Grand potential of free fermions on the four-dimensional hypercubic lattice at T = 1

The infinite four-dimensional hypercubic lattice has a site at each integer (r₁,r₂,r₃,r₄). Bonds join sites that differ by (1,0,0,0), (0,1,0,0), (0,0,1,0) or (0,0,0,1). Spinless fermions hop with the one-particle matrix h, whose elements are −1 on every bond, at zero chemical potential. With Boltzmann's constant 1, bound W = −T ln 2 − Ω, where Ω is the grand potential per site.

Bounds are rounded outwards (lower ones down, upper ones up), and the gaps between them come from the printed numbers.

Over h's eigenvalues ε, Ω = ⟨ε⟩/2 − T⟨ln 2cosh(ε/2T)⟩. So W is the mean of g(x) = ln cosh((1/2)√x) over the spectrum of x = h². As a sum of T ln(1 + x/ν²) over Matsubara frequencies ν, g has derivatives of alternating sign. The largest absolute row sum of h is 8, so x ≤ 64.

Summing the squares in a row of hᵏ gives the diagonal of h²ᵏ.
h²: 8×1² = 8; h⁴: 8² + 24×2² + 8×1² = 168; h⁶: 8×21² + 32×6² + 48×3² + 8×1² = 5120; h⁸: 168² + 24×72² + 8×40² + 16×24² + 96×12² + 24×6² + 48×4² + 8×1² = 190120.

For k = 0, 1, …, the moments mₖ = ⟨xᵏ⟩ begin 1, 8, 168, 5120, 190120, 7939008, 357713664, 16993726464. The means of (64 − x)xᵏ begin 56, 344, 5632, 137560, 4228672, 150382848.

A Gauss, Radau or Lobatto rule replaces the spectrum by a few weighted nodes with the same moments up to order K, fixing none, one or both ends of x's range as nodes. The others are the roots of a polynomial that is orthogonal under the weight which vanishes at those ends. The rule integrates a Hermite interpolant of g, whose remainder has one sign, so rules with a node at 0 give lower bounds and the others upper bounds.
K = 1: Lobatto gives (7/8) g(0) + (1/8) g(64), so W ≥ 0.413.
   Gauss gives g(8), so W ≤ 0.779.
K = 2: Radau gives (13/21) g(0) + (8/21) g(21), so W ≥ 0.612.
   Radau gives (392/405) g(43/7) + (13/405) g(64) ≈ 0.607 + 0.106, so W ≤ 0.713.
K = 3: Lobatto gives 0.5467 g(0) + 0.44116 g(704/43) + 0.012146 g(64) ≈ 0 + 0.594 + 0.040, so W ≥ 0.634.
   Gauss, from the roots of 13x² − 472x + 1592, gives 0.8528 g(3.763) + 0.1472 g(32.54) ≈ 0.351 + 0.318, so W ≤ 0.669.
K = 4: Radau, from the roots of 199x² − 10325x + 89465, gives 0.4504 g(0) + 0.4841 g(10.99) + 0.06548 g(40.89) ≈ 0 + 0.484 + 0.164, so W ≥ 0.648.
   Radau, from the roots of 3079x² − 90093x + 243769, gives 0.7947 g(3.017) + 0.1996 g(26.24) + 0.005684 g(64) ≈ 0.2682 + 0.3741 + 0.0188, so W ≤ 0.662.
K = 5: Lobatto, from the roots of 243769x² − 10623832x + 76455111, gives 0.4087 g(0) + 0.491474 g(9.09430) + 0.096867 g(34.487) + 0.002964 g(64) ≈ 0 + 0.42392 + 0.21756 + 0.00980, so W ≥ 0.6512.
   Gauss, from the roots of 40297x³ − 2702688x² + 40333167x − 74934392, gives 0.70252 g(2.1606) + 0.26302 g(18.575) + 0.034455 g(46.333) ≈ 0.1748 + 0.3880 + 0.0934, so W ≤ 0.6562.

Gaps are relative to the last row's midpoint, W ≈ 0.654.
K | W ≥ | W ≤ | gap/W
6 | 0.6530 | 0.6550 | 0.31%
7 | 0.65350 | 0.65431 | 0.12%
8 | 0.65377 | 0.65412 | 0.054%
These rules and 8 exact moments took 0.08 s. The high-temperature series begins 1 − 7/8 + 16/9 − 11543/2304 ≈ −3.107, with growing terms from the second on. At K = 8, knowing only x ≤ 128 gives W ≤ 0.65422, and having no ceiling W ≤ 0.65431, which multiply the gap by 1.3 and 1.5.

The derivatives of ½√x tanh(√x/2T) and of √x alternate too. At K = 8, the first gives the energy −0.9815 ≤ ⟨H − μN⟩ ≤ −0.9789 per site, hence for the entropy s = (⟨H − μN⟩ − Ω)/T, 0.3654 ≤ s ≤ 0.3684. The second gives −1.175 ≤ Ω ≤ −1.090 at T = 0.